Inner projections for two anyons with statistics parameter 1/2 in a trap, with van der Waals repulsion

Two anyons in a plane gain the phase exp(iπα), α = 1/2, on exchange, and their wavefunction vanishes at contact. They have H = ½(p₁² + p₂² + r₁² + r₂²) + V in oscillator units, with V = 100/r⁶ at distance r. E is the second level with relative angular momentum α and an unexcited centre of mass.

Bounds are rounded outwards (lower ones down, upper ones up). Gaps come from the printed numbers.

Write the state as f(r) times the free r^(1/2) exp(−r²/4). On f, H = 5/2 + K + V, and means ⟨…⟩ have the weight r² exp(−r²/2). Here Krᵏ = k rᵏ − k(k + 1) rᵏ⁻², so Kr = −2/r + r, Kr² = −6 + 2r², Kr³ = −12r + 3r³ and Kr⁴ = −20r² + 4r⁴. Its levels are 0, 2, 4, 6, 8, … ⟨Krᵏ⟩ = 0 and ⟨r⟩ = μ = 2√(2/π) ≈ 1.595769 give ⟨r⁻¹⟩ = (1/2)μ, ⟨r²⟩ = 3, ⟨r³⟩ = 4μ, ⟨r⁴⟩ = 15, ⟨r⁵⟩ = 24μ, ⟨r⁶⟩ = 105, ⟨r⁷⟩ = 192μ, ⟨r⁸⟩ = 945, ⟨r⁹⟩ = 1920μ, ⟨r¹⁰⟩ = 10395, ⟨r¹¹⟩ = 23040μ, ⟨r¹²⟩ = 135135, ⟨r¹³⟩ = 322560μ and ⟨r¹⁴⟩ = 2027025.

Schwarz's inequality gives V ≥ |g⟩⟨g|/⟨g²/V⟩ for any g. Choosing g = (K − ε)f makes this weaker repulsion solvable: it lifts as many of K's levels above ε as the quadratic form G = ⟨fg⟩ + ⟨g²/V⟩ has negative directions. Try f = 1 − (1/3)r², with Kf = 2 − (2/3)r² and 1/V = r⁶/100:
⟨f²⟩ = ⟨1 − (2/3)r² + (1/9)r⁴⟩ = 1 − 2 + 5/3 = 2/3
⟨r⁶f²⟩ = ⟨r⁶ − (2/3)r⁸ + (1/9)r¹⁰⟩ = 105 − 630 + 1155 = 630.
So G = (63/10)(ε − 2)² − (2/3)(ε − 2), negative from 2.000 to 2.106. Hence E − 5/2 ≥ 2.105.

At ε = 4.265, two of three levels must be lifted:
f = 1 − 0.78251r + 0.17526r² − 0.020778r³ + 0.0037457r⁴
g ≈ 1.56502/r − 5.31656 + 2.80423r − 0.471878r² + 0.0262842r³ − 0.000992611r⁴ (used unrounded)
⟨fg⟩ ≈ −0.2092
⟨g²/V⟩ ≈ 0.1186;
f = 1 − 2.7289r + 0.95795r² + 1.0936r³ − 0.38564r⁴
g ≈ 5.4578/r − 10.0127 − 4.21334r + 5.54304r² − 1.3834r³ + 0.102195r⁴ (used unrounded)
⟨fg⟩ ≈ −2.55273
⟨g²/V⟩ ≈ 2.55241.
G ≈ [[−0.0906, 4.19×10⁻⁶], [4.19×10⁻⁶, −0.00032]] is negative definite, so E − 5/2 ≥ 4.265. Bazley's projection on 2, 3, 4, 8 and 16 of K's eigenfunctions gives 3.410, 3.974, 3.994, 4.252 and 4.3255.

Building f from the first n of 1, r, r², …, with Rayleigh–Ritz in r², r³, r⁴, …, encloses E − 5/2. Gaps are relative to V's shift of this level, about 2.33.
n | lower | upper | gap | time
3 | 3.99 | 5.83 | 79% | 10 ms
4 | 3.99 | 4.45 | 20% | 10 ms
6 | 4.285 | 4.382 | 4.2% | 20 ms
8 | 4.321 | 4.340 | 0.82% | 30 ms
12 | 4.3297 | 4.3322 | 0.11% | 60 ms
16 | 4.33066 | 4.33122 | 0.024% | 0.11 s
24 | 4.330896 | 4.330929 | 0.0014% | 0.21 s
So 6.830896 ≤ E ≤ 6.830929.